Ground state of 20 particles with the Coulomb repulsion 1/r on a cone

20 identical classical particles lie on the cone z = ρ, ρ ≤ 1 (ρ is the distance from the z axis). Each of the 190 pairs adds v = 1/r, with r the straight-line distance. Enclose the lowest energy E₀ over all configurations.

Bounds, including the cost of any other n, are rounded outwards (lower ones down, upper ones up). Gaps come from the printed bounds.

The tangent in r² at r = 1.45 gives v ≥ 1.0344 − 0.16401r² (rounded outwards). All points lie in a ball of squared radius 1, so Σ_pairs r² ≤ 400, and E₀ ≥ 130.9. A regular 20-gon at ρ = 1 has the distances 0.313, 0.618, 0.908, 1.176, 1.414, 1.618, 1.782, 1.902, 1.975, 2. Unrounded, they give v = 3.196, 1.618, 1.101, 0.8507, 0.7071, 0.6180, 0.5612, 0.5257, 0.5062, 0.5000, so E₀ ≤ 198.7.

The best of 600 numerical descents (point group C1), with its particles grouped by place on the meridian, and with distances and energies from the unrounded positions:
particles | ρ | z | azimuths φ (°) | nearest r | Σv within
1 | 0 | 0 | – | 0.671 | 0
4 | 0.474 | 0.474 | 88 178 268 358 | 0.671 | 8.069
15 | 1 | 1 | 0 24 48 72 96 120 144 168 192 216 240 264 288 312 336 | 0.415 | 101.453
Pairs between rows add 5.961 (1 with 2), 10.607 (1 with 3), 53.756 (2 with 3). The total, verified and rounded up, gives E₀ ≤ 179.846.

Let K(x, x′) = Σ_m K_m(s, s′) cos m(φ − φ′), s being the place on the meridian. If each K_m is a positive semidefinite form in a few functions of s, then Σ_ij K, with i = j included, is a sum of squares. Subtracting it and sharing the one-body terms among the pairs gives E₀ ≥ 190 min [v − 2K(x, x′) + W(x) + W(x′)] with W = −K(x, x)/19. With functions adapted to the trial configuration above, a semidefinite program picks K at sampled positions, and the minimum is then bounded rigorously on small cells that cover all positions. Its dual, the relaxed optimum, is a pair distribution that no configuration need have. The table gives its (uncertified) particle count and mean z in zones cut midway between the rows above. Gaps are relative to 20a|v′(a)| = 48.2, with a = 0.415 the median nearest distance.
functions for m = 0, 1, … | relaxed optimum | lower bound | gap | seconds
4 2 1 1 | 1.38 at ≈0, 0.37 at 0.46, 18.25 at 1 | 159.8 | 42% | 6.5
5 3 2 2 1 1 | 1.12 at ≈0, 2.07 at 0.41, 16.81 at 1 | 171.82 | 17% | 4.8
6 5 4 3 3 2 1 1 1 1 | 1.15 at ≈0, 3.51 at 0.47, 15.34 at 1 | 178.70 | 2.4% | 8.5
9 7 6 5 5 4 4 3 2 2 1 1 1 1 | 1 at ≈0, 4 at 0.47, 15 at 1 | 179.829 | 0.035% | 6.2
12 10 9 8 7 7 6 6 5 4 4 3 3 2 2 1 1 1 1 | 1 at ≈0, 4 at 0.47, 15 at 1 | 179.831 | 0.031% | 7.0

A harmonic costs nothing on a thin ring where its own sum vanishes. On the trial's largest row, the unrounded angles give Σ_ij cos m(φ − φ′) = 0, 0, 2×10⁻⁹, 0.003, 0, 0, 5×10⁻⁶, 3×10⁻⁶, 0, 0, 0.02, 3×10⁻⁸, 0, 0 for m = 1 to 14. Most of the best kernel's gap of 0.015 is lost in passing from sampled positions to whole cells.

The number n of particles with z < 0.75 is 5 in the trial and 5 in the best kernel's relaxed optimum. Once n is fixed, pairs with two, one or no particles there can have separate minima. For n = 5 a new kernel gives 10 × 0.920084 + 75 × 0.956162 + 105 × 0.942111 ≥ 179.834. One more kernel is made for n = 0 to 4 together and one for n = 6 to 20 together (34 s in all), and each n takes the best bound from any kernel, the earlier ones included:
n | E, at least
0 to 2 | 182.296
3 | 181.398
4 | 180.299
5 | 179.834
6 | 180.486
7 | 181.567
8 to 20 | 182.666
Every ground state thus has n = 5, and any other n costs at least 0.45 more. In all, 179.834 ≤ E₀ ≤ 179.846, a gap of 0.025% against the tangent's 102%.